Two-electron density-matrix bounds for thiozone (S₃), (12e, 9o)

The model geometry is C2v, with these bond lengths in Å: S1–S2, S2–S3 1.93. Angle: S1–S2–S3 118°. H is the Coulomb Hamiltonian of 12 electrons in the 9 natural orbitals of a ¹A₁ CASSCF/cc-pVDZ solution, with 18 inner orbitals (9 a₁, 1 a₂, 2 b₁, 6 b₂) kept full. This finite model is defined by its integrals in double precision, and its lower bounds say nothing about the continuum.

Orbitals (C2v labels; main atomic weights):
1 (b₂): in-plane π(S–S); S1/S3 3p 86%, S2 3p 13%
2 (a₁): nonbonding; S1/S3 3p 64%, S2 3s 26%
3 (a₁): σ(S–S); S2 3p 53%, S1/S3 3p 44%
4 (b₁): π(S–S); S2 3p 65%, S1/S3 3p 34%
5 (b₂): σ(S–S); S1/S3 3p 67%, S2 3p 29%
6 (a₂): nonbonding π; S1/S3 3p 99%
7 (b₁): π*(S–S); S1/S3 3p 65%, S2 3p 34%
8 (a₁): σ*(S–S); S 3p 76%, S2 3s 14%
9 (b₂): σ*(S–S); S2 3p 47%, S1/S3 3p 43%

The determinant Φ with occupations |222222000⟩ lies at −1192.5330 hartree. E is H's lowest singlet eigenvalue, in millihartree (mEh) from there, and −E will be called the correlation energy. How closely does each positivity condition bound E, and what does it forbid?

Energy bounds are rounded outwards (lower ones down, upper ones up). The gaps and percentages that follow come from the printed numbers, and are rounded down where marked ≥.

⟨H⟩ is linear in the one- and two-electron density matrices (the moments), so its minimum under conditions that every state obeys is a lower bound, here certified in interval arithmetic. The minimizing moments are called the optimum. With annihilators a, occupations n = a†a and their total N, ⟨B†B⟩ ≥ 0 for any linear combination B of monomials aa (D), a†a† (Q) or a†a (G). For aaa (T1) or a†aa (T2), the three-electron terms cancel in ⟨B†B + BB†⟩ ≥ 0. The moments are spin-invariant, and obey the sum rules ⟨X(N − 12)⟩ = ⟨XS_z⟩ = 0 for X = 1 or a†a. So the 12 electrons form 21 singlet and 45 triplet pairs, and the 6 holes 6 and 9. The 492 distinct moments fill blocks of these sizes.
operators | A₁ | A₂ | B₁ | B₂
D, Q, spin 0 | 16 | 9 | 9 | 11
D, Q, spin 1 | 7 | 9 | 9 | 11
G, spin 0 | 23 | 18 | 18 | 22
G, spin 1 | 23 | 18 | 18 | 22
T1, spin 1/2 | 62 | 58 | 58 | 62
T1, spin 3/2 | 19 | 25 | 21 | 19
T2, spin 1/2 | 189 | 175 | 176 | 189
T2, spin 3/2 | 81 | 83 | 79 | 81

H couples Φ by V = 107 mEh to a function with occupations |222220200⟩ that lies Δ = 271 above it, so those two alone reach about Δ/2 − √(V² + Δ²/4) = −37. Full CI (666 ¹A₁ functions) gives a state Ψ with the leading weights |222222000⟩ 0.871, |222220200⟩ 0.058, |222211110⟩ 0.013, |221221101⟩ 0.0070, |222022200⟩ 0.0058, |222112101⟩ 0.0046 and occupations 1.990, 1.986, 1.970, 1.970, 1.963, 1.849, 0.183, 0.050, 0.038. Ψ proves E ≤ −106.341 and is numerically exact, so a lower bound's gap to that is its own slack. Among cheaper upper bounds, CISD (56 functions) gives −94.2, CISDT (202 functions) gives −100.9 and CISDTQ (455 functions) gives −105.80.

In the ladder, Pauli caps each spin orbital at one electron. An eigenvalue is the least value of a condition's mean square over B with coefficients of norm 1, and the last column has those below −10⁻⁵ of the next two conditions, at each optimum.
conditions | E ≥ | gap | gap over −E | seconds | eigenvalues
D | −7508 | 7401.659 | 6960% | 0.2 | Q −5.0, G −30
D+Pauli | −6081 | 5974.659 | 5618% | 0.2 | Q −1.0, G −9.9
DQ | −562 | 455.659 | 428% | 0.2 | G −1.4, T1 −0.32
DG | −142.2 | 35.859 | 34% | 0.4 | Q −0.16, T1 −0.14
DQG | −118.20 | 11.859 | 11% | 0.4 | T1 −0.0070, T2 −0.013
DQG+T1 | −115.91 | 9.569 | 9.0% | 0.9 | T2 −0.0075
DQG+T2 | −107.204 | 0.863 | 0.81% | 6.3 | –
DQG+T1+T2 | −107.204 | 0.863 | 0.81% | 8.3 | –

D alone lets orbital 5 [σ(S–S)] hold 5.48 electrons, and Pauli closes 19% of the D gap.

The D+Pauli optimum violates Q, for example on orbital 6 [nonbonding π]. For B = a†₆↑a†₆↓, B†B = (1−n₆↑)(1−n₆↓) = 1 − n₆↑ − n₆↓ + n₆↑n₆↓ has the mean 0.062 in Ψ, but −0.994 in that optimum. In all, Q closes 92% of the D+Pauli gap. Imposing this inequality alone gains next to nothing.

The DQ optimum violates G, for example on orbitals 8, 9 [σ*(S–S)]. Take B₁ = a†₈↑a₉↑ and B₂ = a†₈↓a₉↓.
rounded mean of | Ψ | DQ
B₁†B₁ = (1−n₈↑)n₉↑ = n₉↑ − n₈↑n₉↑ | 0.017 | −0.032
B₂†B₂ = (1−n₈↓)n₉↓ = n₉↓ − n₈↓n₉↓ | 0.017 | −0.032
B₁†B₂ = a†₉↑a₈↑a†₈↓a₉↓ = −a†₈↓a†₉↑a₉↓a₈↑ | 0.002 | −0.084
The last column's −0.032 for B₁ is already impossible, and the cross term makes it worse. For B = B₁ + B₂, ⟨B†B⟩ = −0.032 − 0.032 − 2×0.084 = −0.232, against 0.038 in Ψ. In all, G closes 97% of the DQ gap. Imposing this 2×2 block alone gives E ≥ −559, or 0.7% of the gain from G. All of G on these 2 orbitals gives E ≥ −557, or 1.1% of that gain.

The DG optimum violates Q, for example on orbitals 6 [nonbonding π] and 7 [π*(S–S)]. Take B₁ = a†₇↑a†₇↓ and B₂ = a†₆↑a†₆↓.
rounded mean of | Ψ | DG
B₁†B₁ = (1−n₇↑)(1−n₇↓) = 1 − n₇↑ − n₇↓ + n₇↑n₇↓ | 0.890 | 0.825
B₂†B₂ = (1−n₆↑)(1−n₆↓) = 1 − n₆↑ − n₆↓ + n₆↑n₆↓ | 0.062 | 0.035
B₁†B₂ = a₇↓a₇↑a†₆↑a†₆↓ = a†₆↑a†₆↓a₇↓a₇↑ | −0.231 | −0.252
In the last column the cross term's size exceeds the Cauchy–Schwarz limit √(0.825×0.035) = 0.170. For B = B₁ + 3B₂, ⟨B†B⟩ = 0.825 + 9×0.035 − 6×0.252 = −0.372, against 0.062 in Ψ. In all, Q closes 67% of the DG gap. Imposing this 2×2 block alone gives E ≥ −141.8, or 1.7% of the gain from Q. All of Q on these 2 orbitals gives E ≥ −141.8, or 1.7% of that gain.

The DQG optimum violates T1, for example on orbitals 1 [in-plane π(S–S)], 2 [nonbonding], 3, 5 [σ(S–S)] and 9 [σ*(S–S)]. Take B₁ = a₉↑a₃↑a₁↑, B₂ = a₉↑a₅↑a₂↑ and B₃ = a₉↑a₅↑a₃↑ (braces are anticommutators).
rounded mean of | Ψ | DQG
{B₁†, B₁} = n₁↑n₃↑n₉↑ + (1−n₁↑)(1−n₃↑)(1−n₉↑) = 1 − n₁↑ − n₃↑ − n₉↑ + n₁↑n₃↑ + n₁↑n₉↑ + n₃↑n₉↑ | 0.0082 | 0.0099
{B₂†, B₂} = n₂↑n₅↑n₉↑ + (1−n₂↑)(1−n₅↑)(1−n₉↑) | 0.0107 | 0.0083
{B₃†, B₃} = n₃↑n₅↑n₉↑ + (1−n₃↑)(1−n₅↑)(1−n₉↑) | 0.0050 | 0.0020
{B₁†, B₂} = [n₉↑ + (1−n₉↑)]a†₁↑a†₃↑a₅↑a₂↑ = a†₁↑a†₃↑a₅↑a₂↑ | −0.0005 | 0.0015
{B₁†, B₃} = −[n₃↑n₉↑ − (1−n₃↑)(1−n₉↑)]a†₁↑a₅↑ = (1 − n₃↑ − n₉↑)a†₁↑a₅↑ | −0.0037 | −0.0045
{B₂†, B₃} = [n₅↑n₉↑ − (1−n₅↑)(1−n₉↑)]a†₂↑a₃↑ = −(1 − n₅↑ − n₉↑)a†₂↑a₃↑ | −0.0029 | −0.0044
For B = B₁ + B₂ + 2B₃, the last column gives ⟨B†B + BB†⟩ = 0.0099 + 0.0083 + 4×0.0020 + 2×0.0015 − 4×0.0045 − 4×0.0044 = −0.0064, against 0.0115 in Ψ. In all, T1 closes 19% of the DQG gap. Imposing this 3×3 block alone gives E ≥ −118.16, or 1.7% of the gain from T1. All of T1 on these 5 orbitals gives E ≥ −118.12, or 3.5% of that gain.

The DQG optimum violates T2, for example on orbitals 4 [π(S–S)], 6 [nonbonding π], 7 [π*(S–S)] and 8 [σ*(S–S)]. Take B₁ = a†₈↓a₈↑a₇↑, B₂ = a†₆↓a₇↑a₆↑ and B₃ = a†₄↓a₇↑a₄↑.
rounded mean of | Ψ | DQG
{B₁†, B₁} = n₇↑n₈↑(1−n₈↓) + (1−n₇↑)(1−n₈↑)n₈↓ = n₈↓ + n₇↑n₈↑ − n₇↑n₈↓ − n₈↑n₈↓ | 0.0129 | 0.0051
{B₂†, B₂} = n₆↑(1−n₆↓)n₇↑ + (1−n₆↑)n₆↓(1−n₇↑) | 0.0027 | 0.0042
{B₃†, B₃} = n₄↑(1−n₄↓)n₇↑ + (1−n₄↑)n₄↓(1−n₇↑) | 0.0025 | 0.0041
{B₁†, B₂} = −[n₇↑ + (1−n₇↑)]a†₆↓a†₈↑a₈↓a₆↑ = −a†₆↓a†₈↑a₈↓a₆↑ | −0.0015 | −0.0051
{B₁†, B₃} = −[n₇↑ + (1−n₇↑)]a†₄↓a†₈↑a₈↓a₄↑ = −a†₄↓a†₈↑a₈↓a₄↑ | −0.0009 | −0.0021
{B₂†, B₃} = [n₇↑ + (1−n₇↑)]a†₄↓a†₆↑a₆↓a₄↑ = a†₄↓a†₆↑a₆↓a₄↑ | −0.0018 | −0.0041
For B = B₁ + B₂ + B₃, the last column gives ⟨B†B + BB†⟩ = 0.0051 + 0.0042 + 0.0041 − 2×0.0051 − 2×0.0021 − 2×0.0041 = −0.0092, against 0.0097 in Ψ. In all, T2 closes 93% of the DQG gap. Imposing this 3×3 block alone gives E ≥ −118.13, or 0.6% of the gain from T2. All of T2 on these 4 orbitals gives E ≥ −118.11, or 0.8% of that gain.

The DQG+T1 optimum violates T2, for example on orbitals 2 [nonbonding], 3 [σ(S–S)] and 9 [σ*(S–S)]. Take B₁ = a†₂↓a₉↑a₃↑ and B₂ = a†₂↓a₉↑a₂↑.
rounded mean of | Ψ | DQG+T1
{B₁†, B₁} = (1−n₂↓)n₃↑n₉↑ + n₂↓(1−n₃↑)(1−n₉↑) = n₂↓ − n₂↓n₃↑ − n₂↓n₉↑ + n₃↑n₉↑ | 0.0069 | 0.0100
{B₂†, B₂} = n₂↑(1−n₂↓)n₉↑ + (1−n₂↑)n₂↓(1−n₉↑) | 0.0032 | 0.0003
{B₁†, B₂} = [(1−n₂↓)n₉↑ − n₂↓(1−n₉↑)]a†₃↑a₂↑ = −(n₂↓ − n₉↑)a†₃↑a₂↑ | −0.0032 | −0.0039
In the last column the cross term's size exceeds the Cauchy–Schwarz limit √(0.0100×0.0003) = 0.0017. For B = B₁ + 2B₂, ⟨B†B + BB†⟩ = 0.0100 + 4×0.0003 − 4×0.0039 = −0.0044, against 0.0069 in Ψ. In all, T2 closes 91% of the DQG+T1 gap. Imposing this 2×2 block alone gives E ≥ −115.89, or 0.2% of the gain from T2. All of T2 on these 3 orbitals gives E ≥ −115.88, or 0.3% of that gain.

The optima's moments, here and above, are uncertified. In this selection, n with no arrow counts both spins, and S is an orbital's spin.
rounded mean of | Ψ | DQG+T1+T2 | DQG+T1 | DQG | DQ
n₁ | 1.990 | 1.990 | 1.980 | 1.982 | 1.752
n₂ | 1.986 | 1.986 | 1.980 | 1.979 | 1.743
n₃ | 1.970 | 1.969 | 1.963 | 1.961 | 1.771
n₄ | 1.970 | 1.968 | 1.964 | 1.962 | 1.889
n₅ | 1.963 | 1.961 | 1.957 | 1.955 | 1.694
n₆ | 1.849 | 1.848 | 1.835 | 1.833 | 1.579
n₇ | 0.183 | 0.187 | 0.218 | 0.222 | 0.682
n₈ | 0.050 | 0.052 | 0.058 | 0.057 | 0.423
n₉ | 0.038 | 0.040 | 0.045 | 0.047 | 0.467
a†₇↑a†₇↓a₆↓a₆↑ | −0.231 | −0.231 | −0.246 | −0.246 | −0.293
a†₇↑a†₇↓a₄↓a₄↑ | −0.074 | −0.074 | −0.083 | −0.082 | −0.084
a†₈↑a†₈↓a₅↓a₅↑ | −0.051 | −0.053 | −0.060 | −0.060 | −0.205
S₆·S₇ | −0.016 | −0.016 | −0.013 | −0.011 | 0.000
S₅·S₈ | −0.012 | −0.012 | −0.014 | −0.015 | −0.019

So −107.204 ≤ E ≤ −106.341. CISD provably holds at least 94.2/118.20 ≥ 79.6% of the correlation energy by DQG, and 94.2/107.204 ≥ 87.8% by DQG+T1+T2.